Weighted clusters for the transverse-field Ising ferromagnet on the bond-decorated hyperoctagon lattice, h = 2

Spins 1/2 with Pauli matrices X, Y, Z sit on the infinite hyperoctagon lattice with an extra site on every bond. Its 3D cell has ten sites (A1 to A4, B1 to B6), and B5(0,1,0) is B5 shifted by (0,1,0) cells. Each cell's twelve bonds are equivalent, with J = −1: A1–B1, A1–B5(0,1,0), A1–B6, A2–B1, A2–B2, A2–B3, A3–B2, A3–B4, A3–B5, A4–B3, A4–B4(−1,0,0), A4–B6(0,0,1).
H = Σ J ZᵢZⱼ − h Σ Xᵢ counts each bond once, with h = 2. Bound the ground-state energy per site, e.

Bounds are rounded outwards (lower ones down, upper ones up). Gaps and percentages come from the printed numbers.

Let z be the mean of ⟨ZZ⟩ over the bonds and x(A), x(B) those of ⟨X⟩ over each letter's sites. Then e = −1.2 z − 0.8 x(A) − 1.2 x(B). A site's X term anticommutes with its half of its bonds, of norm 1.5 at an A site and 1 at a B site. Their squares add, so e ≥ −(2/5)√(2² + 1.5²) − (3/5)√(2² + 1²) ≥ −2.3417.

Any state bounds e from above. These repeat a unit along the given cell vectors, perhaps with commuting or disjoint gates on top, so that interval arithmetic can evaluate them on the infinite lattice.
optimized unit | repeated by | e ≤
ten unentangled spins | (1,0,0) (0,1,0) (0,0,1) | −2.0396
ten spins with 12 commuting gates exp(−iθSᶻSᶻ), one a bond, in local axes | (1,0,0) (0,1,0) (0,0,1) | −2.1425
one 10-site cluster | (1,0,0) (0,1,0) (0,0,1) | −2.1147
one 13-site and one 7-site cluster joined by five 4-site gates | (1,1,0) (1,0,1) (0,1,1) | −2.1536

For Anderson's cluster bound, spread one cell's total couplings, −12 for z, −8 for x(A) and −12 for x(B), over the matching terms in a cluster, to make an operator W. Averaged over its symmetry copies, ⟨W⟩ = 10e in the ground state, so e ≥ λ/10 for its lowest eigenvalue λ. The weights can be tuned, and other terms added with weights that cancel over equivalent places, since neither changes that average. These are six of 26 clusters tried with tuned weights, each the best trade-off of bound and simplicity in its size range, except III, picked as a weaker contrast:
I, A1 with its three neighbours and one further site: A1, B1, A2, B6, B5(0,1,0)
II, A1 with its three neighbours and three further sites: A1, B1, B6, B5(0,1,0), A2, A3(0,1,0), A4(0,0,−1)
III, B1 with its two neighbours and four further sites: B1, A1, A2, B2, B3, B6, B5(0,1,0)
IV, A1 with its three neighbours and five further sites: A1, B1, A2, B6, B5(0,1,0), A3(0,1,0), A4(0,0,−1), B2, B3
V, B1 with its two neighbours and eight further sites: B1, A1, A2, B2, B3, B6, B5(0,1,0), A3, A4, A3(0,1,0), A4(0,0,−1)
VI, A1 with its three neighbours and nine further sites: A1, B1, B6, B5(0,1,0), A2, A3(0,1,0), A4(0,0,−1), B2, B3, B2(0,1,0), B3(0,0,−1), B4(0,1,0), B4(−1,0,−1)

The table has certified lower bounds on e, with the number of free weights in brackets. The gap is from a row's best bound to the best trial state's energy, relative to that energy's magnitude, 2.1536.
cluster | sites | bonds | equal weights | tuned weights | added pair terms | added three-site terms | gap | seconds
I | 5 | 4 | −2.2321 | −2.1792 (4) | −2.1778 (11) | −2.1778 (22) | 1.1% | <0.1
II | 7 | 6 | −2.2087 | −2.1651 (2) | −2.1649 (4) | −2.1649 (6) | 0.52% | 0.2
III | 7 | 6 | −2.1989 | −2.1716 (2) | −2.1656 (7) | −2.1656 (16) | 0.56% | 0.3
IV | 9 | 8 | −2.2122 | −2.1628 (8) | −2.1594 (40) | −2.1594 (184) | 0.27% | 10
V | 11 | 10 | −2.2010 | −2.1601 (4) | −2.1578 (23) | −2.1578 (104) | 0.20% | 4
VI | 13 | 12 | −2.1899 | −2.1604 (4) | −2.1576 (17) | not run | 0.19% | 19
On VI, tuned weights close 81% of the gap from −2.1899 and added pair terms 7.7%.

Number the sites of II from 1 to 7. Each row's terms share its weight evenly.
for | terms | equal weight | mean in a ground state of that W | tuned weight
z | 1–2, 1–3, 1–4 | −6 | 0.372 | −8.9
z | 2–5, 3–7, 4–6 | −6 | 0.353 | −3.1
x(A) | 1 | −2 | 0.799 | −7.5
x(A) | 5, 6, 7 | −6 | 0.928 | −0.5
x(B) | 2, 3, 4 | −12 | 0.881 | −12
Equal weights let x(A) be 0.799 on site 1 but 0.928 on the equivalent site 5. Tuning gives these two terms the weights −7.5 and −0.17, and both means become 0.879 in a mixture of the tuned W's lowest states. With these rounded weights, interval Cholesky factorization proves W ≥ −21.6502, so e ≥ −2.1651.

The best lower bound is the table's entry for VI with added pair terms, whose certificate isn't printed. So −2.1576 ≤ e ≤ −2.1536, which is 0.1140 to 0.1180 below the unentangled state's −2.0396. Quantum Monte Carlo on 640 sites at temperature 1/10 gives an uncertified −2.1558 ± 0.0005.
uncertified mean | optimum of cluster VI | best trial state | difference × coefficient in e
z | 0.2827 | 0.2607 | 0.0264
x(A) | 0.8894 | 0.9033 | −0.0111
x(B) | 0.9223 | 0.9318 | −0.0114
The last column adds up to 0.0039, which differs from cluster VI's gap of 0.0040 owing to rounding.

Retuning cluster V, without added terms, at other values of h gives these bounds, beside its uncertified means:
h | e ≥ | z | x(A) | x(B)
0.5 | −1.2545 | 0.95 | 0.17 | 0.25
1 | −1.4223 | 0.80 | 0.40 | 0.50
1.5 | −1.7326 | 0.47 | 0.74 | 0.80
2.5 | −2.6245 | 0.22 | 0.93 | 0.95
3 | −3.1024 | 0.18 | 0.96 | 0.97
4 | −4.0760 | 0.13 | 0.98 | 0.98
Used as a trial state at another h, the original ground state has energy e + (−0.4 x(A) − 0.6 x(B))(h − 2), which can't be below that row's bound. Since e ≤ −2.1536, h = 2.5 gives 0.4 x(A) + 0.6 x(B) ≤ (−2.6245 + 2.1536)/(−0.5) ≤ 0.942 and h = 1.5 gives 0.4 x(A) + 0.6 x(B) ≥ (−1.7326 + 2.1536)/0.5 ≥ 0.842.